Relaxation rate of a facilitated spin chain with a softened constraint

In equilibrium the sites of an infinite chain independently hold 0 or 1, with probabilities 1/4 and 3/4. Site i is redrawn at rate 1 if at least one of the sets {i − 2, i + 2}, {i − 2, i − 1, i + 1} and {i − 1, i + 1, i + 2} holds only 1's, and at rate 1/20 otherwise. Bound the generator's gap Δ.

All bounds are rounded outwards (lower ones down, upper ones up). The percentage width comes from the printed bounds, as does the percentage after “at least”, which is rounded down.

Minus the generator is H = Σhᵢ, where hᵢ = g(1 − average over site i), and the rate g depends on the context, which is written with a dot for that site. Comparison with independent sites gives Δ ≥ 1/20.

On 2 free sites (in parentheses) between fixed ones, the slowest blocks of H are
00(00,01,10,11)00 (and 5 more with this spectrum): [[6,−3,−3,0], [−1,4,0,−3], [−1,0,4,−3], [0,−1,−1,2]]/80, eigenvalues 0, 1/20 (×2), 1/10
00(00,01,10,11)11 (and 1 more with this spectrum): [[6,−3,−3,0], [−1,4,0,−3], [−1,0,61,−60], [0,−1,−20,21]]/80, characteristic polynomial x(20x − 1)(1600x² − 1760x + 141), eigenvalues 0, 1/20, (22 − 7√7)/40, (22 + 7√7)/40
01(00,01,10,11)01 (and 1 more with this spectrum): [[63,−60,−3,0], [−20,23,0,−3], [−1,0,61,−60], [0,−1,−20,21]]/80, eigenvalues 0, 1/20, 1, 21/20
01(00,01,10,11)10: [[6,−3,−3,0], [−1,61,0,−60], [−1,0,61,−60], [0,−20,−20,40]]/80, characteristic polynomial x(80x − 61)(80x² − 107x + 8), eigenvalues 0, 0.0795, 61/80, 1.26
01(00,01,10,11)11 (and 3 more with this spectrum): [[63,−60,−3,0], [−20,80,0,−60], [−1,0,61,−60], [0,−20,−20,40]]/80, characteristic polynomial x(x − 1)(80x² − 164x + 65), eigenvalues 0, (41 − √381)/40, 1, (41 + √381)/40

On 3 free sites, the slowest blocks of H are
00(000,001,010,011,100,101,110,111)00: [[9,−3,−3,0,−3,0,0,0], [−1,7,0,−3,0,−3,0,0], [−1,0,7,−3,0,0,−3,0], [0,−1,−1,5,0,0,0,−3], [−1,0,0,0,7,−3,−3,0], [0,−1,0,0,−1,5,0,−3], [0,0,−1,0,−1,0,5,−3], [0,0,0,−1,0,−1,−1,3]]/80, eigenvalues 0, 1/20 (×3), 1/10 (×3), 3/20
00(000,001,010,011,100,101,110,111)01 (and 1 more with this spectrum): [[9,−3,−3,0,−3,0,0,0], [−1,7,0,−3,0,−3,0,0], [−1,0,7,−3,0,0,−3,0], [0,−1,−1,5,0,0,0,−3], [−1,0,0,0,64,−60,−3,0], [0,−1,0,0,−20,24,0,−3], [0,0,−1,0,−1,0,62,−60], [0,0,0,−1,0,−1,−20,22]]/80, characteristic polynomial x(20x − 1)²(10x − 1)(1600x² − 1760x + 141)(1600x² − 1920x + 233), eigenvalues 0, 1/20 (×2), (22 − 7√7)/40, 1/10, (24 − 7√7)/40, …

Upper bounds. A test function Σₓe^(ikx)uₓ gives Δ ≤ f/S, its Dirichlet form over its variance, per site. Below, [w] is 1 where the string w occurs and 0 elsewhere. For u = [0000] at k = 0, f sums probability × rate × |change|² over one direction of each move that contributes: 000(1→0)000 3/16384 × 1/80 × 16; 000(1→0)001 9/16384 × 1/80 × 9; 000(1→0)01 9/4096 × 1/80 × 4; 000(1→0)1 9/1024 × 1/80 × 1; 100(1→0)000 9/16384 × 1/80 × 9; 100(1→0)001 27/16384 × 1/80 × 4; 100(1→0)01 27/4096 × 1/80 × 1; 10(1→0)000 9/4096 × 1/80 × 4; 10(1→0)001 27/4096 × 1/80 × 1; 1(1→0)000 9/1024 × 1/80 × 1. S is the Fourier sum of the covariances at all distances, and both come from unrounded values. The best few distinct bounds from each length of string, with k the best multiple of π/2 or π/3 for each u:
u | mean | covariance at distance 0, 1, … | k | S | f | Δ ≤
[0] | 1/4 | 3/16 | 0 | 3/16 | 0.1471 | 0.785
[00] | 1/16 | 15/256, 3/256 | 0 | 21/256 | 561/8192 | 187/224
[01] | 3/16 | 39/256, −9/256 | π | 57/256 | 771/4096 | 257/304
[000] | 1/64 | 63/4096, 15/4096, 3/4096 | 0 | 99/4096 | 711/81920 | 79/220
[010] | 3/64 | 183/4096, −9/4096, 27/4096 | π | 255/4096 | 0.0486 | 0.781
[0000] | 1/256 | 255/65536, 63/65536, 15/65536, 3/65536 | 0 | 417/65536 | 111/131072 | 37/278
[00001] | 3/1024 | 0.00292, −9/1048576, −9/1048576, −9/1048576, … | 0 | 0.00285 | 0.000403 | 0.142
[100001] | 9/4096 | 0.00219, −4.83×10⁻⁶, −4.83×10⁻⁶, −4.83×10⁻⁶, … | π/3 | 0.00221 | 0.000385 | 0.175
Optimizing u on 2, 3, 7, 9 sites (2, 4, 64, 256 parameters, 0.4 s) gives Δ ≤ 0.711, 0.286, 0.1270, 0.1269 at k = 0.

Lower bounds. Let εₘ be the least nonzero level of m consecutive terms with the worst fixed boundary. Terms more than 2 apart commute, so their products are ≥ 0, and ‖h‖ ≤ 1. Squaring the block and adding its translates, as Knabe did, then gives Δ ≥ (mεₘ − 2²)/(m − 2), which no length below makes positive. More flexibly, a semidefinite program makes Σᵢⱼhᵢhⱼ/(m − |i − j|) − γΣhᵢ/m + Y⊗1 − 1⊗Y ≥ 0 on the block, where Y acts on the excited states of m − 1 terms, within each class of strings that they connect. Over all translates Y cancels and only distant products are missing, so H² ≥ γH and Δ ≥ γ.
m | largest matrix | εₘ ≥ | that boundary | unknowns in Y | γ | seconds
3 | 8 | 1/20 | 00…00 | 96 | fails (≈ −0.038) | 0.04
4 | 16 | 1/20 | 00…00 | 448 | 0.0995 | 0.1
5 | 32 | 1/20 | 00…00 | 1920 | 0.1223 | 2
6 | 64 | 1/20 | 00…00 | 7936 | 0.1253 | 50
7 | 128 | 0.049999 | 00…00 | – | not run | 0.1
8 | 256 | 0.049999 | 00…00 | – | not run | 0.5

What mattered at m = 5. Each version of that inequality is limited by a worst block state (uncertified), whose products at distance 0, 1, … add up to about the best γ, in units of its energy. With Y = 0 it has 50, ≈0, ≈0, ≈0, 50% of its energy on successive terms (averaged over degenerate states), whereas Y forces equal shares.
version | % of its energy in the leading contexts | products by distance | γ
Y = 0 | 00·11: 28.1, 11·00: 28.1, 00·01: 9.4, 10·00: 9.4, the rest: 25.0 | 0.0500, ≈0, ≈0, ≈0, ≈0 | 0.0499
no products beyond distance 2 | 01·11: 19, 11·10: 19, 01·10: 13, 00·10: 8, the rest: 41 | 0.5368, −0.1745, −0.2963 | 0.0659
full | 00·01: 19, 10·00: 19, 00·00: 19, 00·11: 9, the rest: 34 | 0.113, 0.006, −0.017, 0.015, 0.005 | 0.1223

So 0.1253 ≤ Δ ≤ 0.1269, a width of 1.3% of the upper bound. The level ε₈ ≤ 0.050001, with 50, ≈0, ≈0, ≈0, ≈0, ≈0, ≈0, 50% of its energy on successive terms (averaged over its degenerate states), lies at least 60% below Δ: the ends put it inside the bulk gap.